Effective mass along ∇x from the ground state's density, in a square lattice with plane group p4mm

In the infinite continuum, H = −∇² + (∇²√ρ)/√ρ has ground state √ρ, where

ρ = 1 + 0.3 C₁ + 0.2 C₂
C₁ = cos x cos y
C₂ = cos 3x + cos 3y

For small k along ∇x the lowest band is φ|k|². Bound φ = m/m*, which is also a mean-field condensate's superfluid fraction at this density.

Bounds are rounded outwards (lower ones down, upper ones up). Percentages come from the printed numbers.

For periodic u, the state √ρ exp(iκ(x + u)) has energy κ²J, where J = ⟨ρ|∇(x + u)|²⟩ is a mean over the cell. The best u is exact to order κ², so φ = min J. Subdivision and a term-by-term estimate prove 0.43 ≤ ρ ≤ 1.7, so φ ≥ 0.43. By Cauchy–Schwarz, any conserved current also gives a lower bound. A uniform one gives φ ≥ 1/⟨1/ρ⟩ ≥ 0.93, and straight streamlines (Leggett) the mean of each line's harmonic mean, φ ≥ 0.95. At fixed x, ρ averages to 1 + 0.2 cos 3x, so the best u(x) gives the harmonic mean of that, φ ≤ 0.980.

Any u has a residual r = ∇·ρ∇(x + u), and correcting it would lower J by exactly ⟨r (−∇·ρ∇)⁻¹ r⟩. Replacing ρ there by its extremes puts the minimum between J − R/0.43 and J − R/1.7, where R = ⟨r (−∇²)⁻¹ r⟩. These ten waves are needed, with −∇²f = tf:

wave | t | mean square
f₁ = sin x cos y | 2 | 1/4
f₂ = sin 3x | 9 | 1/2
f₃ = sin 2x | 4 | 1/2
f₄ = sin 2x cos y | 5 | 1/4
f₅ = sin x cos 2y | 5 | 1/4
f₆ = sin 2x cos 2y | 8 | 1/4
f₇ = sin 4x cos y | 17 | 1/4
f₈ = sin x cos 4y | 17 | 1/4
f₉ = sin 3x cos 3y | 18 | 1/4
f₁₀ = sin 6x | 36 | 1/2

∇x·∇C₁ = −f₁ and ∇x·∇C₂ = −3 f₂. So u = 0 has r = −0.3 f₁ − 0.6 f₂ and R = 0.3²×(1/4)/2 + 0.6²×(1/2)/9 ≈ 0.03125, giving 0.927 ≤ φ ≤ 0.982, which gains nothing from below. Next vary u in f₁ and f₂.

−∇·(C₁∇f₁) = (1/2) f₃ + f₆
−∇·(C₂∇f₁) = (1/2) f₄ − (1/2) f₅ + (5/2) f₇ + (5/2) f₈
−∇·(C₁∇f₂) = 3 f₄ + 6 f₇
−∇·(C₂∇f₂) = 9 f₉ + 9 f₁₀

With coefficients c₁ and c₂, J = 1 + 0.15 c₁ + 0.6 c₂ + 0.5 c₁² + 4.5 c₂². Near its minimum, u = −0.15 f₁ − 0.07 f₂ has J ≈ 0.96880 and
r = 0.03 f₂ + 0.0225 f₃ + 0.078 f₄ − 0.015 f₅ + 0.045 f₆ + 0.201 f₇ + 0.075 f₈ + 0.126 f₉ + 0.126 f₁₀.
Then R ≈ 0.00161 (its largest parts being 37% from f₇, 19% from f₄ and 14% from f₁₀), so 0.9650 ≤ φ ≤ 0.9679. The best u has the symmetry of ∇x·∇ρ, and all such waves up to a cutoff give:

symmetrized waves in u | J ≤ | φ ≥ | φ ≤ | width/(1 − φ) | time
7 with t ≤ 9 | 0.9684 | 0.9658 | 0.9677 | 5.8% | 0.8 ms
17 with t ≤ 20 | 0.96743 | 0.96680 | 0.96727 | 1.4% | 2 ms
40 with t ≤ 50 | 0.967126 | 0.967109 | 0.967122 | 0.040% | 6 ms
89 with t ≤ 113 | 0.96711696 | 0.96711654 | 0.96711686 | 0.00097% | 7 ms

So 1.03400120 ≤ m*/m ≤ 1.03400155. Second order in ρ − 1 gives 1 − 0.03125, which is provably too high, by about 5.0% of 1 − φ.

Changing the modulation gives:

ρ | second order | certified φ
1 + 0.15 C₁ + 0.1 C₂ | 0.9922 | [0.9920, 0.9921]
1 + 0.2 C₂ | 0.9800 | [0.9795, 0.9796]
1 + 0.3 C₁ | 0.9888 | [0.9886, 0.9887]